Two-sided bounds on the detachment energies of ICl₂⁻

ICl₂⁻ is linear, in the order Cl–I–Cl along z. It has Cl–I = 2.63 Å. Ĥ is the Coulomb Hamiltonian of 10 electrons (50 more are frozen) in 8 orbitals: 3πg⁴ 8σg² 4πu⁴ of Hartree–Fock (RHF) in def2-TZVP (whose core potential replaces a further 28 electrons, not counted in the labels), and the span of their 3 most occupied MP2 natural virtuals. Its rounded integrals define a finite-basis problem, not the continuum one. Energies are in eV, with totals counted from E(RHF) = −1215.777 Eh. The Fock levels are 3πg −7.28, 8σg −6.13, 4πu −5.65, 7σu 6.87 and 4πg 17.64. Percentages are uncertified weights of vectors in excitations i → a of the RHF determinant (only the largest are listed).

ψ is the lowest of 178 ¹Ag states (in D₂h). Bound the vertical detachment energies I₁ ≤ I₂ ≤ …, counted within each symmetry, to ²B₃u, ²Ag and ²B₃g states of ICl₂ in the same orbitals, with trial spaces of up to n + 1 holes and n particles (1h, 2h1p, …) and sharp floors under higher levels. Bounds are rounded outwards. Widths are taken from the printed bounds; other table entries, intermediate steps and diagnostics use unrounded values.

As exceptions, the intervals for I + ε and comparisons between bounds come from the printed numbers. In the tables, the Ritz value θ₁ is an upper bound, and so is rounded up.

A converged Temple bound fixes ψ's energy at −0.5581. Counted from there, Ritz values θ_j are upper bounds on I_j. Let W be the Gram matrix of their residuals, with W₁₁ = σ₁². Let β_m be level m + 1, rounded down after an untimed diagonalization and proved by a Cholesky factorization, so that I_(m+1) ≥ β_m. If θ_m < β_m, the eigenvalues of the m×m matrix θ_j δ_jk − W_jk/√((β_m − θ_j)(β_m − θ_k)) are lower bounds on I₁ to I_m (Lehmann; Temple for m = 1).

²B₃u has 298 states, beginning with 95% 4πu hole, 98% 3πg 8σg → 7σu, 55% 3πg 8σg → 7σu and 68% 4πu³ → 7σu², and β₁ = 14.04, β₂ = 16.05 and β₃ = 16.27. The bare 4πu hole has θ = 5.653 + 0.558, and 37% of its variance is from 2h1p terms; its largest part is 25% 3πg 8σg → 7σu. At 2h1p, θ₁ = 5.699, θ₂ = 14.408, W₁₁ = 11.18, W₂₂ = 9.687 and |W₁₂| = 0.3990. Temple gives I₁ ≥ 5.699 − 11.18/(14.04 − 5.699) ≈ 4.35. For m = 2 the diagonal is 5.699 − 11.18/10.351 = 4.62 and 14.408 − 9.687/1.642 = 8.51, and the coupling 0.3990/√(10.351×1.642) = 0.0968, so I₁ ≥ 4.61 and I₂ ≥ 8.51.
space | size | ms | θ₁ | σ₁ | I₁ ≥ (m = 1) | I₁ ≥ (m = 2) | I₁ ≥ (m = 3) | I₂ without β₁
1h | 1 | 0.3 | 6.22 | 4.60 | 3.50 | – | – | –
2h1p | 11 | 0.5 | 5.70 | 3.34 | 4.35 | 4.61 | – | [8.51, 14.41]
3h2p | 60 | 0.6 | 5.308 | 0.990 | 5.195 | 5.216 | −42.739 | [12.86, 14.12]
4h3p | 159 | 1 | 5.289 | 0.463 | 5.264 | 5.268 | 5.266 | [14.007, 14.049]
5h4p | 257 | 4 | 5.2851 | 0.0667 | 5.2845 | 5.2846 | 5.2846 | [14.0453, 14.0468]
At 3h2p, m = 3 is 430 times looser than Temple.

²Ag has 290 states, beginning with 99% 8σg hole, 99% 3πg 4πu → 7σu, 99% 3πg 4πu → 7σu and 85% 3πg 4πu → 7σu, and β₁ = 10.88, β₂ = 10.92 and β₃ = 12.81. The bare 8σg hole has θ = 6.135 + 0.558, and 12% of its variance is from 2h1p terms; its largest part is 37% 3πg² 8σg → 4πg². At 2h1p, Temple gives I₁ ≥ 6.632 − 2.779²/(10.88 − 6.632) ≈ 4.81.
space | size | ms | θ₁ | σ₁ | I₁ ≥ (m = 1) | I₁ ≥ (m = 2) | I₁ ≥ (m = 3)
1h | 1 | 0.3 | 6.70 | 3.09 | 4.40 | – | –
2h1p | 9 | 0.5 | 6.64 | 2.78 | 4.81 | – | 5.38
3h2p | 57 | 0.5 | 6.393 | 0.543 | 6.326 | – | 6.346
4h3p | 155 | 1 | 6.3882 | 0.226 | 6.3767 | 6.3768 | 6.3801
5h4p | 252 | 3 | 6.3873 | 0.0324 | 6.3870 | 6.3870 | 6.3871
At 2h1p, m = 3 is 1.5 times as tight as Temple.

²B₃g has 304 states, beginning with 92% 3πg hole, 99% 8σg 4πu → 7σu, 87% 8σg 4πu → 7σu and 99% 3πg 4πu² → 7σu², and β₁ = 10.96, β₂ = 14.01 and β₃ = 15.96. The bare 3πg hole has θ = 7.279 + 0.558, and 37% of its variance is from 2h1p terms; its largest part is 24% 3πg 8σg 4πu → 7σu 4πg. At 2h1p, Temple gives I₁ ≥ 7.058 − 3.027²/(10.96 − 7.058) ≈ 4.70.
space | size | ms | θ₁ | σ₁ | I₁ ≥ (m = 1) | I₁ ≥ (m = 2) | I₁ ≥ (m = 3)
1h | 1 | 0.3 | 7.84 | 4.70 | 0.74 | – | –
2h1p | 12 | 0.5 | 7.06 | 3.03 | 4.70 | 5.73 | −0.28
3h2p | 63 | 0.8 | 6.77 | 1.12 | 6.46 | 6.58 | 6.60
4h3p | 168 | 2 | 6.735 | 0.399 | 6.696 | 6.712 | 6.717
5h4p | 260 | 4 | 6.7317 | 0.0595 | 6.7308 | 6.7311 | 6.7312
At 4h3p, m = 3 is 2.2 times as tight as Temple. At 2h1p, m = 3 is 3.1 times looser than Temple.

The best bounds, including those from β, compare with Koopmans' theorem (ε is the Fock level, as rounded) as follows, for the distinct tabulated levels enclosed to within 2 eV:
state | largest part | I | width/I | Koopmans' −ε | I + ε
1 ²B₃u | 95% 4πu hole | [5.2846, 5.2851] | 0.0095% | 5.65 | [−0.3654, −0.3649]
1 ²Ag | 99% 8σg hole | [6.3871, 6.3873] | 0.0031% | 6.13 | [0.2571, 0.2573]
1 ²B₃g | 92% 3πg hole | [6.7312, 6.7317] | 0.0074% | 7.28 | [−0.5488, −0.5483]
2 ²B₃u | 98% 3πg 8σg → 7σu | [14.0453, 14.0468] | 0.011% | – | –